Bounds from concavity in the mass-imbalanced Hubbard model on a chain with four-rings and four sites per cell at n = 1

Spin-½ electrons move on an infinite one-dimensional lattice with sites A, B, C and D in each cell. Each cell's bonds, with the far end's cell offset in brackets, are of four types:
  α: A–B, C–D
  β: A–C
  γ: B–D
  δ: D–B(1)
Coordination numbers are 2 for A and C, and 3 for B and D.

  H = Σ_bonds [−t↑ T↑_ij − t↓ T↓_ij] + Σ_sites (U/2) q_i²,

with T↑_ij = c†_i↑ c_j↑ + h.c., T↓_ij = c†_i↓ c_j↓ + h.c. and q_i = n_i − 1. Here t↑ = 1, t↓ = 0.6 and U = 2. There is n = 1 electron per site, with any magnetization, and e is the ground-state energy per site. What do energy bounds at other values of U prove about w = ⟨∂H/∂U⟩ per site, in any ground state at U = 2?

Bounds on e and w are rounded outwards (lower ones down, upper ones up). Gaps come from the printed numbers.

Here w = 0.25⟨q_i² on A and C⟩ + 0.25⟨q_i² on B and D⟩, averaged over equivalent terms. The ground state at U = 2 is a trial state at any other U, so e(U) ≤ e(2) + (U − 2)w. A lower bound at a larger U therefore limits w from below, and one at a smaller U from above.

Lower bounds come from Anderson's argument. In a symmetry-averaged state equivalent terms have equal means, so one cell of H − μ Σ q_i has the same mean as any cluster operator h with the same total coefficient for each type of term. That mean is at least the lowest level of h over all particle numbers, or the sum of these if several clusters share h. The equivalent sites are A ~ C and B ~ D. The coefficients are optimized on the sites A0 B0 C0 D0 (I) and B0 C0 D0 B1 (II), and then on A0 B0 C0 D0 A1 B1 D1, there with T_ij and S_i·S_j allowed on further pairs (T_ij = Σ_σ (c†_iσ c_jσ + h.c.) and S_i the spin at i), in 6 s a point. Sites are named by position, so B1 is site B of cell 1. Upper bounds are from matrix-product states of bond dimension up to 56. The gap between the two is given relative to the energy that the upper bound gains over uncorrelated sites, filled at random so as to minimize just the on-site terms. These have energy 0.

At U = 2, with sites numbered from 1 as listed, the coefficients on four sites, at μ = 0, round to
  h on I = −0.78(T↓_12 + T↓_34)/2 − 0.6 T↓_13 − 0.19 T↓_24 − 1.32(T↑_12 + T↑_34)/2 − T↑_13 − 0.36 T↑_24 + 1.99(q_1² + q_3²)/2 − 0.22(q_2² + q_4²)/2.
  h on II = −0.42 T↓_23 − 0.41 T↓_13 − 0.6 T↓_34 − 0.68 T↑_23 − 0.64 T↑_13 − T↑_34 + 0.01 q_2² − 0.01 q_1² + 2.04 q_3² + 0.19 q_4².
With 0, 1, 2, … electrons the lowest levels are about 1.77, −0.45, −1.56, −1.610, −1.612, −1.610, −1.56, −0.45, 1.77 on I; 2.23, −0.52, −1.313, −1.355, −1.354, −1.355, −1.313, −0.52, 2.23 on II. The proved minima give e ≥ [−1.6121 − 1.3549]/4 ≥ −0.7418. A separate certificate, not shown, has less rounded coefficients, and its own minima over all particle numbers give −0.7414.

At U = 4, the coefficients on four sites, at μ = 0, round to
  h on I = −0.68(T↓_12 + T↓_34)/2 − 0.6 T↓_13 − 0.09 T↓_24 − 1.18(T↑_12 + T↑_34)/2 − T↑_13 − 0.19 T↑_24 + 3.74(q_1² + q_3²)/2 − 0.16(q_2² + q_4²)/2.
  h on II = −0.52 T↓_23 − 0.51 T↓_13 − 0.6 T↓_34 − 0.82 T↑_23 − 0.81 T↑_13 − T↑_34 + 0.26 q_2² − 0.01 q_1² + 3.82 q_3² + 0.35 q_4².
The levels are about 3.58, 0.59, −0.985, −1.020, −1.033, −1.020, −0.985, 0.59, 3.58 on I; 4.42, 0.04, −0.84, −1.048, −1.087, −1.048, −0.84, 0.04, 4.42 on II. The proved minima give e ≥ [−1.0333 − 1.0867]/4 = −0.5300. A separate certificate with less rounded coefficients gives −0.5297.

The table's other lower bounds, including all those on 7 sites, come from separate certificates that are not shown. Unless stated otherwise, what follows uses the better lower bound in each row.
U | lower bound, 4 sites | lower bound, 7 sites | upper bound | gap
0 | −1.1047 | −1.0584 | – | –
0.5 | −0.9907 | −0.9412 | – | –
1 | −0.8951 | −0.8378 | −0.8281 | 1.2%
1.5 | −0.8130 | −0.7477 | – | –
2 | −0.7414 | −0.6705 | −0.6534 | 2.6%
3 | −0.6233 | −0.5475 | – | –
4 | −0.5297 | −0.4569 | −0.4323 | 5.7%
6 | −0.3934 | −0.3367 | – | –
8 | −0.3048 | −0.2631 | – | –

The chords from U = 2 are:
  to 0: w ≤ (−0.6534 + 1.0584)/2 ≤ 0.203
  to 0.5: w ≤ (−0.6534 + 0.9412)/1.5 ≤ 0.192
  to 1: w ≤ (−0.6534 + 0.8378) ≤ 0.185
  to 1.5: w ≤ (−0.6534 + 0.7477)/0.5 ≤ 0.189
  to 3: w ≥ (−0.5475 + 0.6534) ≥ 0.105
  to 4: w ≥ (−0.4569 + 0.6534)/2 ≥ 0.098
  to 6: w ≥ (−0.3367 + 0.6534)/4 ≥ 0.079
  to 8: w ≥ (−0.2631 + 0.6534)/6 ≥ 0.065
So 0.105 ≤ w ≤ 0.185, from U = 3 and 1. The trial state has 0.151 (uncertified). With four sites the range is 0.065 to 0.225. The short chord to 1.5 is not the best, and over so small a step the gap 0.0171 amounts to 0.034 in w.

At U = 1 the best chords go to 1.5 and 0.5: w ≥ (−0.7477 + 0.8281)/0.5 ≥ 0.160 and w ≤ (−0.8281 + 0.9412)/0.5 ≤ 0.227, against 0.199 in the trial state.
At U = 4 the best chords go to 6 and 3: w ≥ (−0.3367 + 0.4323)/2 ≥ 0.047 and w ≤ (−0.4323 + 0.5475) ≤ 0.116, against 0.078 in the trial state.
Thus w falls by at least 0.044 from U = 1 to 4. Concavity also fills in the table: e(2.5) is at least the average of −0.6705 and −0.5475, so at least −0.6090, and at most −0.6534 + 0.5 × (0.185) ≤ −0.5609.